Cutting planes from counting electrons and coupling spins: 8 electrons in 6 orbitals of NiSCl⁻ with its Ni–S bond stretched to 3.25 Å

NiSCl⁻, linear at the metal, with its Ni–S bond stretched from 2.00 to 3.25 Å. It lies along z. We keep 8 electrons in 6 localized RHF/def2-SVP orbitals, and freeze the other 54. Filled in the mean field: 1 = dyz(Ni), 2 = px(Cl), 3 = px(S), 4 = σ(Ni–S). Empty: 5 = σ*(Ni–S), 6 = dxz(Ni).

H = Σ h_pq E_pq + ½ Σ (pq|rs)(E_pq E_rs − δ_qr E_ps), where E_pq = a_p†a_q + b_p†b_q, and a and b annihilate up and down electrons. Our bounds are for this finite model, defined by these rounded integrals, with h_pq = h_qp, (pq|rs) = (qp|rs) = (rs|pq) and all others zero. All energies are in millihartree.
h11 = −2990, h22 = −1825, h33 = −1597, h44 = −1865, h55 = −1687, h66 = −2930, h26 = 152, h36 = −33, h45 = −36
(11|11) = 1024, (11|22) = 251, (11|33) = 160, (11|44) = 308, (11|55) = 259, (11|66) = 914, (22|22) = 504, (22|33) = 99, (22|44) = 159, (22|55) = 166, (22|66) = 257, (33|33) = 460, (33|44) = 260, (33|55) = 309, (33|66) = 160, (44|44) = 293, (44|55) = 270, (44|66) = 306, (55|55) = 295, (55|66) = 257, (66|66) = 957
(12|12) = 1, (14|14) = 4, (15|15) = 3, (16|16) = 38, (24|24) = 2, (25|25) = 3, (26|26) = 13, (34|34) = 10, (35|35) = 16, (36|36) = 1, (45|45) = 80, (46|46) = 5, (56|56) = 3
(11|26) = −71, (11|36) = 17, (11|45) = 92, (22|23) = −1, (22|26) = 32, (22|36) = 3, (22|45) = 37, (33|26) = −7, (33|36) = −9, (33|45) = −109, (44|26) = −17, (44|36) = 2, (44|45) = −14, (55|26) = −11, (55|36) = −2, (55|45) = −57, (66|26) = −74, (66|36) = 18, (66|45) = 90
(12|16) = −4, (13|16) = 1, (14|15) = 3, (24|34) = 1, (24|56) = −1, (26|36) = −2, (26|45) = −7, (34|35) = −12, (34|46) = 1, (34|56) = 1, (36|45) = 6, (46|56) = 4

How far can a lower bound on the energy E of the lowest singlet be raised by linear inequalities that can be derived by hand, with no new matrix conditions? The variational 2-RDM (two-electron reduced density matrix) lower bound, or bootstrap, is a semidefinite program. Its unknowns are the one- and two-body moments (expectation values), and it minimizes ⟨H⟩ under conditions that the true state meets. The moments that it finds, the minimizer, need not be those of any state. They can be taken real, and averaged over spin rotations and the changes of orbitals' signs that leave H unchanged. We start with the sum rules ⟨N⟩ = 8, ⟨E_pq N⟩ = 8⟨E_pq⟩ and ⟨S²⟩ = 0, and with ⟨O†O⟩ ≥ 0 for every O that removes two electrons (the P condition), adds two (Q) or moves one (G). At each step we try several further conditions, and keep the cheapest that gains at least half as much as the best.

For orbital 1, say, α1 = a1†a1, β1 = b1†b1, n1 = E11, m1 = 2 − n1, q1 = n1 − 1, S1 is its spin, and z1 and s1 project on zero and single occupation. A configuration lists the number of electrons in each orbital. The upper bound comes from a truncated configuration-interaction (CI) trial state, here CI in the configurations 121211, 121121, 122210 and 111212, at −9435.457. Its main configurations, with their weights rounded down, are 121211 96.2%, 121121 3.4%, 122210 0.17%, 111212 0.06%. We build several such states with the help of full CI, which is affordable here, and pick one with a small error. Full CI also guides the search, by showing how much is left to gain. Numbers are computed in floating point unless they are called proved. Proved bounds are rounded outwards. Unproved energies and gains can be off by 1 in their last digit, as we round them so that they add up. Working uses the printed numbers, an expectation value given without working uses the unrounded moments, and a 0 may be a small number rounded.

Step 1. P, Q and G give −9456.921, which leaves a gap of 21.464. We show a few of the moments, rounded, in units of 10⁻³. We mostly pick ones that differ a lot from the trial state's, or that a test below depends on.
moment | meaning | trial state | minimizer
q1 | excess electrons in dyz(Ni) | 0 | 171
s5 | σ*(Ni–S) singly occupied | 965 | 595
q1q6 | excess electrons in dyz(Ni) times excess electrons in dxz(Ni) | 0 | −156
S3·S5 | spin correlation of px(S) and σ*(Ni–S) | 241 | 159
S5·S6 | spin correlation of σ*(Ni–S) and dxz(Ni) | −481 | −240
E54 | an electron from σ(Ni–S) to σ*(Ni–S) | −183 | −339
E54² | a pair from σ(Ni–S) to σ*(Ni–S) | 0 | −177
Against the trial state, the minimizer changes the terms of H that move no electrons by +48.16. Among the others, it saves most on moving an electron from σ(Ni–S) to σ*(Ni–S) (−49.76).

To find the numbered tests, we scan thousands of simple inequalities at the minimizer, and pick a few that it breaks, favouring short ones with a large estimated gain. For contrast, we sometimes add one that it meets.

(1) The spin of px(S) can couple to σ*(Ni–S) only while that holds one electron, and S3·S5 is −¾ in a singlet and ¼ in a triplet. So S3·S5 ≤ ¼ s5.
⟨¼ s5 − S3·S5⟩ = ¼(595) − 159 = −10.25, which is impossible. The trial state gives 0.4.

(2) X = q1 + q6, the electrons in dyz(Ni) and dxz(Ni) less 2, takes integer values, so X² ≥ X.
⟨X⟩ = ⟨q1 + q6⟩ = 171 + 127 = 298
⟨X²⟩ = ⟨2 − s1 − s6 + 2 q1q6⟩ = 2000 − 801 − 786 + 2(−156) = 101
⟨½X(X − 1)⟩ = ½(101) − ½(298) = −98.5, which is impossible. The trial state gives 1.8.

(3) Let F be the part of H on dyz(Ni), σ(Ni–S) and dxz(Ni), with the mean field of electrons outside (2 in orbital 2, 1 in orbital 3, 1 in orbital 5), which makes h11 = −2071.5, h44 = −1064, h66 = −2014, h14 = 0, h16 = 0 and h46 = 0.
Diagonalizing it for each number of electrons and spin that can occur there, and rounding down to eighths, shows that F is at least: (0, 0) 0, (1, ½) −2071.5, (2, 0) −3140, (2, 1) −3209.5, (3, ½) −3655.125, (3, 3/2) −3668.5, (4, 0) −3753.5, (4, 1) −3825.5, (5, ½) −3361.5, (6, 0) −2007.
With X = n1 + n4 + n6 − 4 and T = S1 + S4 + S6, it follows that F ≥ L = −3754 + 177 X + 242 X² − 36 T². This is a subsystem constraint.
As plain numbers, the minimizer has ⟨F⟩ = −3745.15, ⟨X⟩ = 0.0827, ⟨X²⟩ = 0.2293 and ⟨T²⟩ = 1.402, so ⟨F − L⟩ = −3745.15 + 3754 − 177(0.0827) − 242(0.2293) + 36(1.402) ≈ −10.81, which is impossible. The trial state gives 3.37. Mixing in 10.81/14.18 ≈ 76% of the trial state would repair it, so alone it can close at most that much of the gap.

A triangle inequality says that the probabilities of an occupation pattern on three spin orbitals and of its opposite have a nonnegative sum.
A condition's cost is its number of Lagrange multipliers: one for an equation or inequality, and r(r + 1)/2 for each spin block with r rows, which makes 2034 for P, Q and G. Its gain is the rise in the bound when we add it and solve again.
condition | cost | gain
(1) alone | 1 | 0.267
(2) alone | 1 | 17.242
(3) alone | 1 | 1.340
(1), (2) and (3) | 3 | 17.242
(2) for every choice of orbitals | 15 | 17.517
(1) for every choice of orbitals | 30 | 0.267
all triangle inequalities | 440 | 2.089
We keep (2) alone, and the gap falls to 4.222.

Step 2. The unit is now 10⁻⁴.
moment | meaning | trial state | minimizer
q3 | excess electrons in px(S) | 18 | 690
m4q5 | holes in σ(Ni–S) times excess electrons in σ*(Ni–S) | 350 | 712
S3·S6 | spin correlation of px(S) and dxz(Ni) | −5003 | −6128
S5·S6 | spin correlation of σ*(Ni–S) and dxz(Ni) | −4805 | −2893
E54 | an electron from σ(Ni–S) to σ*(Ni–S) | −1835 | −1973

(4) X = m4 − q5, or 3 less the electrons in σ(Ni–S) and σ*(Ni–S), takes integer values, so X² ≥ X.
⟨X⟩ = ⟨m4 − q5⟩ = 778 − (−242) = 1020
⟨X²⟩ = ⟨1 + m4 + 2 z4 − s5 − 2 m4q5⟩ = 10000 + 778 + 2(164) − 9003 − 2(712) = 679
⟨½X(X − 1)⟩ = ½(679) − ½(1020) = −170.5, which is impossible. The trial state gives 0.

(5) Let F be the part of H on px(S), σ(Ni–S) and σ*(Ni–S), with the mean field of electrons outside (1 in orbital 1, 2 in orbital 2, 1 in orbital 6), which makes h33 = −1079.5, h44 = −939.5, h55 = −845, h34 = 0, h35 = 0 and h45 = 216.5.
Diagonalizing it for each number of electrons and spin that can occur there shows that F is at least: (0, 0) 0, (1, ½) −1113.875, (2, 0) −1826.375, (2, 1) −1838.125, (3, ½) −2234.375, (3, 3/2) −2131, (4, 0) −2282.5, (4, 1) −2256.25, (5, ½) −2065.75, (6, 0) −1536.
With X = n3 + n4 + n5 − 4 and T = S3 + S4 + S5, it follows that F ≥ L = −2283.125 + 84 X + 123 X² + 13 T².
As plain numbers, the minimizer has ⟨F⟩ = −2258.9, ⟨X⟩ = −0.033, ⟨X²⟩ = 0.0342 and ⟨T²⟩ = 1.8397, so ⟨F − L⟩ = −2258.9 + 2283.125 − 84(−0.033) − 123(0.0342) − 13(1.8397) ≈ −1.13, which is impossible. The trial state gives 1.34. So alone it can close at most 1.13/2.47 ≈ 46% of the gap.

(6) W = 3 S3·S6 − 5 S1·S6 vanishes unless dxz(Ni) has an unpaired electron. If only orbital 3 has one too, W ≥ −9/4, and if only 1 has, W ≥ −5/4. If both have, W is −½ in the quartet and −3 or 4 in the doublets. So W ≥ −3 s6.
⟨3 s6 + 3 S3·S6 − 5 S1·S6⟩ = 3(9122) + 3(−6128) − 5(2213) = −2083, which is impossible. The trial state gives 2450. So alone it can close at most 2083/4533 ≈ 46% of the gap.

condition | cost | gain
(4) alone | 1 | 0.275
(5) alone | 1 | 0.199
(6) alone | 1 | 0.089
(3) alone | 1 | 0.000
(4), (5) and (6) | 3 | 0.448
(4) for every choice of orbitals | 15 | 0.275
(6) for every choice of orbitals | 120 | 0.090
all triangle inequalities | 440 | 0.002
The last addition has cut the gain of (3) from 1.340 to 0.000. We keep (4) alone, and the gap falls to 3.947.

Step 3.
moment | meaning | trial state | minimizer
s5 | σ*(Ni–S) singly occupied | 9650 | 8643
q1q6 | excess electrons in dyz(Ni) times excess electrons in dxz(Ni) | 0 | −682
S1·S3 | spin correlation of dyz(Ni) and px(S) | −4976 | −3386
S5·S6 | spin correlation of σ*(Ni–S) and dxz(Ni) | −4805 | −3034
E54 | an electron from σ(Ni–S) to σ*(Ni–S) | −1835 | −1957

(7) X = α1 + β1 + α6 − 1 takes integer values, so X(X − 1) ≥ 0.
⟨½X(X − 1)⟩ = ⟨1 − α1 − β1 − α6 + α1β1 + α1α6 + β1α6⟩ = 10000 − 5176 − 5176 − 5008 + 488 + 3154 + 1689 = −29, which is impossible. The trial state gives 0.

(8) Let F be the part of H on dyz(Ni), px(Cl) and dxz(Ni), with the mean field of electrons outside (1 in orbital 3, 2 in orbital 4, 1 in orbital 5), which makes h11 = −1960.5, h22 = −1245.5, h66 = −1908, h12 = 0, h16 = 0 and h26 = 100.
Diagonalizing it for each number of electrons and spin that can occur there shows that F is at least: (0, 0) 0, (1, ½) −1960.5, (2, 0) −2966.5, (2, 1) −3012, (3, ½) −3748.875, (3, 3/2) −3744, (4, 0) −3905.875, (4, 1) −3977.875, (5, ½) −3513.5, (6, 0) −2159.
With X = n1 + n2 + n6 − 4 and T = S1 + S2 + S6, it follows that F ≥ L = −3905.875 + 150 X + 269 X² − 36 T².
As plain numbers, the minimizer has ⟨F⟩ = −3956.67, ⟨X⟩ = 0.0351, ⟨X²⟩ = 0.0366 and ⟨T²⟩ = 1.809, so ⟨F − L⟩ = −3956.67 + 3905.875 − 150(0.0351) − 269(0.0366) + 36(1.809) ≈ −0.78, which is impossible. The trial state gives 0.68. So alone it can close at most 0.78/1.46 ≈ 53% of the gap.

(9) W = 3 S1·S5 − 5 S3·S5 vanishes unless σ*(Ni–S) has an unpaired electron. If only orbital 1 has one too, W ≥ −9/4, and if only 3 has, W ≥ −5/4. If both have, W is −½ in the quartet and −3 or 4 in the doublets. So W ≥ −3 s5.
⟨3 s5 + 3 S1·S5 − 5 S3·S5⟩ = 3(8643) + 3(−5528) − 5(2156) = −1435, which is impossible. The trial state gives 2398. So alone it can close at most 1435/3833 ≈ 37% of the gap.

condition | cost | gain
(7) alone | 1 | 0.008
(8) alone | 1 | 0.223
(9) alone | 1 | 0.068
(5) alone | 1 | 0.133
(7), (8) and (9) | 3 | 0.266
(7) for every choice of orbitals | 30 | 0.008
(9) for every choice of orbitals | 120 | 0.071
(6) for every choice of orbitals | 120 | 0.071
We keep (8) alone, and the gap falls to 3.724.

Step 4.
moment | meaning | trial state | minimizer
s3 | px(S) singly occupied | 9982 | 9273
S1·S3 | spin correlation of dyz(Ni) and px(S) | −4976 | −3453
S3·S6 | spin correlation of px(S) and dxz(Ni) | −5003 | −5765
S5·S6 | spin correlation of σ*(Ni–S) and dxz(Ni) | −4805 | −3191
E54 | an electron from σ(Ni–S) to σ*(Ni–S) | −1835 | −1939
Against the trial state, the minimizer changes the terms of H that move no electrons by +19.96. Among the others, it saves most on moving an electron from σ(Ni–S) to σ*(Ni–S) (−11.20), then a pair from σ(Ni–S) to σ*(Ni–S) (−5.57), then an electron from px(S) to dxz(Ni) (−4.71).

(10) W = 8 S3·S6 + 5 S1·S3 vanishes unless px(S) has an unpaired electron. If only orbital 6 has one too, W ≥ −6, and if only 1 has, W ≥ −15/4. If both have, W is 13/4 in the quartet and −27/4 or ¼ in the doublets. So W ≥ −(27/4) s3.
⟨(27/4) s3 + 8 S3·S6 + 5 S1·S3⟩ = (27/4)(9273) + 8(−5765) + 5(−3453) ≈ −792, which is impossible. The trial state gives 2477. So alone it can close at most 792/3269 ≈ 24% of the gap.

(11) Let T = S1 + S2 + S4, the spin of dyz(Ni), px(Cl) and σ(Ni–S), and X = s1 − s2 − s4. If just 1 is singly occupied, X = 1 and a spin is left over, so T² ≥ ¾. Otherwise X ≤ 0. So T² ≥ ¾X.
⟨T² − ¾X⟩ = ⟨(3/2) s2 + (3/2) s4 + 2 S1·S2 + 2 S1·S4 + 2 S2·S4⟩ = (3/2)(9) + (3/2)(440) + 2(−1) + 2(−294) + 2(0) = 83.5, so it holds. The trial state gives 173.

condition | cost | gain
(10) alone | 1 | 0.024
(5) alone | 1 | 0.099
(11) for every choice of orbitals | 60 | 0.000
(10) for every choice of orbitals | 120 | 0.025
(9) for every choice of orbitals | 120 | 0.043
We keep (5) alone, and the gap falls to 3.625.

One more scan finds no promising inequality that differs much from the earlier tests, so we stop.

Erdahl's T1 condition is ⟨O†O + OO†⟩ ≥ 0 for any sum O of products of three annihilators. The three-body terms cancel. T2 is like T1, but for products of a creator followed by two annihilators. T2′ extends T2 by letting each of its two squares add its own single annihilators, on any of the same orbitals, to O.
These four additions cost 4, and close 83% of the gap. Leaving out each addition in turn would lose 0.640, 0.269, 0.189 and 0.099. For comparison, P, Q and G would leave 14.668 with all of T1 at a cost of 2695, or 16.991 with all of T2′ at a cost of 30201. On top of all of T2′, our inequalities would still gain 15.789, so it doesn't imply them all.

For the conditions that we kept, the Lagrange multipliers write H as a constant plus terms with nonnegative expectation values (a sum-of-squares certificate, too long to print). Rounding them and the trial state, checking in exact arithmetic and rounding the result outwards proves −9439.082 ≤ E ≤ −9435.457.
Evaluating the certificate in the trial state shows where the remaining gap is, rounded so as to add up: 0.001 in P, 0.627 in Q, 2.193 in G, 0.209 in (2), 0.277 in (8) and 0.318 in (5). The other condition has under 0.001. Full CI gives −9435.697, so 0.240 of the gap is the trial state's own error.